Certified correlations of the spin-½ Heisenberg orthogonal-dimer chain

Each cell n ∈ ℤ has spins aₙ, bₙ, cₙ and dₙ of length ½ (ħ = 1), and

H = Σₙ [aₙ·bₙ + aₙ·cₙ + bₙ·dₙ + cₙ·dₙ + 0.5 (bₙ·cₙ + dₙ·aₙ₊₁)].

Bound the mean of O = aₙ·dₙ, averaged over n, in every ground state, and then other correlations.

Bounds, including those on probabilities, are rounded outwards (lower ones down, upper ones up). Widths and probabilities come from the printed bounds.

The spectrum of O runs from −0.75 to 0.25. A matrix-product state of bond dimension χ = 32 has energy at most U = −1.89549 per cell. A ground state of H is a trial state for H + tΣₙO, so if that operator's energy is at least L(t), then t⟨O⟩ ≥ L(t) − U.

For t = 1, that operator is the sum of the translates of

K = a₂·b₂ + a₂·c₂ + b₂·d₂ + c₂·d₂ + 0.5 b₂·c₂ + 0.25 d₁·a₂ + 0.25 d₂·a₃ + a₂·d₂.

The sectors of K begin at −1.640 for total spin 0, −1.655 for 1, −0.633 for 2 and 1.5 for 3. The lowest is a root of 32λ⁴ + 56λ³ − 32λ² − 77λ − 26. So ⟨O⟩ ≥ (−1.655 + 1.89549)/1 ≥ 0.240.

Averaged over translations, any state's density matrix on the consecutive sites c₁, d₁, a₂, b₂, c₂, d₂, a₃, b₃, c₃, d₃, a₄ (written c₁…a₄) has equal marginals on its first and last seven spins. Minimizing the energy over all such matrices, at round values of t picked with hindsight from the optimization below, gives:

t | L(t) | ⟨O⟩
−1 | −2.1433 | ≤ 0.2479
−0.5 | −2.0193 | ≤ 0.2477
−0.2 | −1.94510 | ≤ 0.2481
0.2 | −1.84649 | ≥ 0.2450
0.5 | −1.7729 | ≥ 0.2451
1 | −1.6515 | ≥ 0.2439

With t optimized for each side, and shown rounded, the interval closes as follows. Each row rests on separate certificates, which are not printed. At infinite t, H drops out, which leaves a bound on O alone, such as an end of its spectrum. Widths are fractions of the operator's spectral range.

best cluster tried of each length, by L(0) | L(0) | best t (lower, upper) | ⟨O⟩ | width | time
a₁…a₂ | −1.922 | 1.25, −∞ | 0.214 to 0.25 | 3.6% | 0.2 s
d₁…a₃ | −1.9009 | 1.078, −∞ | 0.2406 to 0.25 | 0.94% | 0.06 s
a₁…c₂ | −1.9009 | 1.0, −∞ | 0.2405 to 0.25 | 0.95% | 0.08 s
a₁…d₂ | −1.9009 | 1.077, −∞ | 0.2406 to 0.25 | 0.94% | 0.1 s
a₁…a₃ | −1.8965 | 0.64, −1.4 | 0.2441 to 0.2488 | 0.47% | 0.2 s
a₁…b₃ | −1.89612 | 0.54, −0.94 | 0.2444 to 0.2482 | 0.38% | 0.6 s
c₁…a₄ | −1.89574 | 0.364, −0.51 | 0.2453 to 0.2476 | 0.23% | 3 s

Without any U, c₁…a₄ allows −0.75 to 0.25; with U = −0.99999 (χ = 1), −0.350 to 0.25; with U = −1.611 (χ = 2), 0.053 to 0.25; with U = −1.89481 (χ = 4), 0.2439 to 0.2485.

The same method bounds other means. The last two columns, from the density matrix that gives L(0) and from the trial state, are uncertified.

operator | spectral range | proved on c₁…a₄ | width | at L(0) | trial state
aₙ·bₙ | 1 | −0.506 to −0.482 | 2.4% | −0.494 | −0.494
bₙ·cₙ | 1 | 0.24976 to 0.25 | 0.024% | 0.24999 | 0.25000
dₙ·aₙ₊₁ | 1 | −0.098 to −0.077 | 2.1% | −0.087 | −0.086
cₙ·aₙ₊₁ | 1 | 0.050 to 0.068 | 1.8% | 0.059 | 0.058
aₙ·dₙ | 1 | 0.2453 to 0.2476 | 0.23% | 0.2465 | 0.2464
cₙ·bₙ₊₁ | 1 | −0.061 to −0.039 | 2.2% | −0.050 | −0.047
aₙ·aₙ₊₁ | 1 | −0.050 to −0.031 | 1.9% | −0.041 | −0.038
aₙ·bₙ₊₁ | 1 | 0.024 to 0.044 | 2.0% | 0.035 | 0.030
dₙ·aₙ₊₂ | 1 | 0.004 to 0.033 | 2.9% | 0.021 | 0.007

These averages over n have consequences. The spins aₙ and bₙ are entangled for at least some n, as −0.482 < −0.25, the limit for separable states, and form a singlet with mean probability 73.2 to 75.6%. The term 0.5 bₙ·cₙ has a positive mean energy, at least 0.124.